He₂³⁺ at a bond length of 3, lowest πu state: a two-sided bound from Temple's inequality, and the terms that raise the lower bound

An electron moves around two fixed nuclei on the z axis: A, of charge 2, at z = −1.5, and B, of charge 2, at z = 1.5. Its distances are a from A and b from B. E is the lowest level with angular momentum 1 about the z axis. In atomic units, without the constant Coulomb energy between A and B,
  H = −∇²/2 + V, with V = −2/a − 2/b.
The task is to bound E from both sides, without a basis set. Proved bounds are rounded outwards at each step, starting from unrounded values. The window and the final percentages come from the printed energies, and a number after “at most” is rounded up.

The configurations are |a − b| ≤ 3 ≤ a + b. Let c = (a² + b² − 9)/(2ab), the cosine of the angle between the directions to A and B. The lowest state is unique and has no nodes beyond those that its symmetry forces, so it is χ times a function of a and b that is symmetric in a and b, where χ = x + iy. As ∇²χ = 0, ∇²(χf) = χΔf, where Δf = ∇²f + 2∇χ·∇f/χ. Then
  |∇a|² = 1, |∇b|² = 1, ∇a·∇b = c, Δa = 4/a, Δb = 4/b.

Let E₁ be the next level among states of this form, or the start of their continuum if there is none. On these states (H − E)(H − E₁) ≥ 0, as no level lies between. For a trial state with mean ⟨H⟩ < E₁ and variance σ² = ⟨H²⟩ − ⟨H⟩², that gives
  ⟨H⟩ − σ²/(E₁ − ⟨H⟩) ≤ E ≤ ⟨H⟩ (Temple's inequality).
E₁ may be replaced by a proved lower bound that is still above ⟨H⟩, but not by a variational estimate, which is too high. So first bound E₁ from below.

In every state of this symmetry ⟨1/a⟩ = ⟨1/b⟩, so both nuclei may be put at A. Dropping the condition on parity can then only lower each level. The result is hydrogen-like, with levels −8/n², and among all states with this angular momentum about the axis there is one with n = 2 below those with n = 3. This proves E₁ ≥ −8/9 ≥ −0.889.

So use E₁ ≥ −0.889. Now take ψ = χP exp(−S). For any function g,
  H(χg exp(−S)) = χ(Wg + ∇S·∇g − Δg/2) exp(−S), with W = V + ΔS/2 − |∇S|²/2.
The variance is the mean square of Hψ/ψ − ⟨H⟩, the deviation of the local energy. Each round shows how much of it lies in a few regions, but chooses its term by scanning a fixed list of 9 terms for P and 2 for S. A constant in a denominator is tried at two values, and the better is used. Terms are ranked by the lower bound that they give. The best term, one of the next four, the one with the lowest ⟨H⟩ and a few drawn at random are shortlisted and optimized more thoroughly, and the best of them is kept. A large variational calculation, which is no part of the proof, is done first to set the regions and the constants, to measure gains and to judge when to stop.
The tables below are only computed. Those of the shortlists use unrounded values, and leave out near-ties with the best. For each state that is kept, P is optimized again after S is rounded, and ⟨H⟩ and σ² are enclosed by quadrature with rigorous error bounds.

Start with S = 0.67(a + b) and P = 1. The local energy is
  W = −0.4489 − 0.66(1/a + 1/b) − 0.4489c,
so its mean and variance follow from those of its terms, which are shown rounded:
  term | mean | covariances with the terms so far
  1/a + 1/b | 0.88176 | 0.08597
  c | 0.31605 | −0.0780, 0.1435
Then ⟨H⟩ ≈ −1.17274 and σ² ≤ 0.0202. Temple's correction is at most 0.0202/0.283 ≤ 0.0714, which proves −1.2442 ≤ E ≤ −1.1727.

Round 1. The variance in a few regions, which may overlap, is:
  region | probability | share of σ² | mean deviation there
  min(a, b) < 1 | 5% | 58% | −0.38
  min(a, b) > 3 | 13% | 2% | 0.057
  c < −0.3 | 8% | 15% | 0.09
With S = α(a + b), some shortlisted terms for P have these values of ∇S·∇g − Δg/2:
  g = 1/(5 + a)² + 1/(5 + b)²: 4/(a(5 + a)³) − 2α(1 + c)/(5 + a)³ − 3/(5 + a)⁴ + 4/(b(5 + b)³) − 2α(1 + c)/(5 + b)³ − 3/(5 + b)⁴
  g = (a − b)²: −10 + 4a/b + 4b/a + 2c
With all the parameters optimized again for each shortlisted term:
  term | its coefficient | ⟨H⟩ | σ² | lower bound
  (a − b)² in S | −0.061 | −1.187448 | 5.23×10⁻⁴ | −1.18920
  (a − b)²/(a + b) in P | 0.23 | −1.184477 | 0.00352 | −1.19639
  1/(5 + a)² + 1/(5 + b)² in P | −68 | −1.180863 | 0.00904 | −1.2118
  (a − b)² in P | 0.078 | −1.187415 | 8.71×10⁻⁴ | −1.19033
Keep (a − b)² in S. Rounded, S = 0.68(a + b) − 0.061(a − b)² and P = 1.
Then ⟨H⟩ ≈ −1.187485 and σ² ≤ 5.14×10⁻⁴. Temple's correction is at most 5.14×10⁻⁴/0.298 ≤ 0.00173, which proves −1.18922 ≤ E ≤ −1.18748.

Round 2. The variance in a few regions, which may overlap, is:
  region | probability | share of σ² | mean deviation there
  min(a, b) < 1 | 7% | 14% | −0.005
  min(a, b) > 3 | 12% | 37% | 0.036
  c < −0.3 | 7% | 17% | 0.028
With S = α(a + b) + β(a − b)², some shortlisted terms for P have these values of ∇S·∇g − Δg/2:
  g = a + b: −2/a − 2/b + 2α + 2αc
  g = (a − b)⁴: −8(a − b)³/a + 8(a − b)³/b + 12(a − b)²(c − 1) + 16β(1 − c)(a − b)⁴
  g = (a − b)²: −4(a − b)/a + 4(a − b)/b + 2(c − 1) + 8β(1 − c)(a − b)²
  g = (a + b)²: −10 − 4a/b − 4b/a − 2c + 4αa + 4αb + 4αac + 4αbc
With all the parameters optimized again for each shortlisted term:
  term | its coefficient | ⟨H⟩ | σ² | lower bound
  a + b in P | 0.24 | −1.1879294 | 9.45×10⁻⁵ | −1.188246
  (a − b)⁴ in P | −0.00058 | −1.1874848 | 4.29×10⁻⁴ | −1.188922
  (a − b)⁴ in S | 0.00060 | −1.1874855 | 4.28×10⁻⁴ | −1.188921
  (a − b)² in P | 0.040 | −1.1874848 | 4.28×10⁻⁴ | −1.188919
  (a + b)² in P | −0.0033 | −1.1878774 | 1.71×10⁻⁴ | −1.188450
Keep a + b in P. Rounded, S = 0.796(a + b) − 0.0615(a − b)² and P = 1 + 0.24(a + b).
Then ⟨H⟩ ≈ −1.1879290 and σ² ≤ 9.55×10⁻⁵. Temple's correction is at most 9.55×10⁻⁵/0.298 ≤ 3.21×10⁻⁴, which proves −1.188251 ≤ E ≤ −1.187929.

Round 3. The variance in a few regions, which may overlap, is:
  region | probability | share of σ² | mean deviation there
  min(a, b) < 1 | 7% | 43% | −0.011
  min(a, b) > 3 | 10% | 2% | 0.0010
  c < −0.3 | 8% | 20% | 0.002
With S = α(a + b) + β(a − b)², some shortlisted terms for P have these values of ∇S·∇g − Δg/2:
  g = (a + b)³: −6(a + b)²/a − 6(a + b)²/b − 6(1 + c)(a + b) + 6α(1 + c)(a + b)²
  g = a² + b²: −10 + 2αa(1 + c) + 2αb(1 + c) + 4βa(1 − c)(a − b) + 4βb(a − b)(c − 1)
With all the parameters optimized again for each shortlisted term:
  term | its coefficient | ⟨H⟩ | σ² | lower bound
  (a + b)³ in P | 0.00036 | −1.18793103 | 9.30×10⁻⁵ | −1.188242
  (a − b)⁴ in S | 0.00059 | −1.18796500 | 1.88×10⁻⁶ | −1.1879713
  a² + b² in P | no gain (meaning under about 1% of what is left to gain)
  (a − b)²/(a + b) in P | no gain
Keep (a − b)⁴ in S. Rounded, S = 0.796(a + b) − 0.0672(a − b)² + 0.00058(a − b)⁴ and P = 1 + 0.236(a + b).
Then ⟨H⟩ ≈ −1.187964958 and σ² ≤ 1.91×10⁻⁶. Temple's correction is at most 1.91×10⁻⁶/0.298 ≤ 6.41×10⁻⁶, which proves −1.18797137 ≤ E ≤ −1.18796495.

Round 4. The variance in a few regions, which may overlap, is:
  region | probability | share of σ² | mean deviation there
  min(a, b) < 1 | 7% | 19% | 0.0001
  min(a, b) > 3 | 10% | 39% | −0.0014
  c < −0.3 | 8% | 17% | 0.0009
With S = α(a + b) + β(a − b)² + γ(a − b)⁴, some shortlisted terms for P have these values of ∇S·∇g − Δg/2:
  g = (a − b)⁴: −8(a − b)³/a + 8(a − b)³/b + 12(a − b)²(c − 1) + 16β(1 − c)(a − b)⁴ + 32γ(1 − c)(a − b)⁶
  g = (a + b)³: −6(a + b)²/a − 6(a + b)²/b − 6(1 + c)(a + b) + 6α(1 + c)(a + b)²
  g = ab: −2a/b − 2b/a − c + αa(1 + c) + αb(1 + c) + 2βa(a − b)(c − 1) + 2βb(1 − c)(a − b) + 4γa(a − b)³(c − 1) + 4γb(1 − c)(a − b)³
With all the parameters optimized again for each shortlisted term:
  term | its coefficient | ⟨H⟩ | σ² | lower bound
  (a − b)⁴ in P | no gain
  (a + b)³ in P | 0.00031 | −1.187966128 | 7.03×10⁻⁷ | −1.18796848
  (a − b)²/(a + b) in P | −0.00080 | −1.187965067 | 1.85×10⁻⁶ | −1.18797124
  ab in P | no gain
  1/(1 + a)² + 1/(1 + b)² in P | −0.0026 | −1.187965110 | 1.80×10⁻⁶ | −1.18797115
Keep (a + b)³ in P. Rounded, S = 0.812(a + b) − 0.0672(a − b)² + 0.00058(a − b)⁴ and P = 1 + 0.278(a + b) + 0.00031(a + b)³.
Then ⟨H⟩ ≈ −1.187966113 and σ² ≤ 7.14×10⁻⁷. Temple's correction is at most 7.14×10⁻⁷/0.298 ≤ 2.40×10⁻⁶, which proves −1.18796852 ≤ E ≤ −1.18796611.
In one more round, the best term closes less than a fifth of the gap from the last table's best bound to the large calculation's E, so stop here.

The window is 2.4×10⁻⁶ wide, at most 2.1×10⁻⁶ of the binding energy below the continuum for this symmetry at 0. The large variational calculation gives E ≈ −1.18796625 and E₁ ≤ −0.618 (computed). So 94% of the window lies below E, and a better bound on E₁ could cut Temple's correction by at most 48%.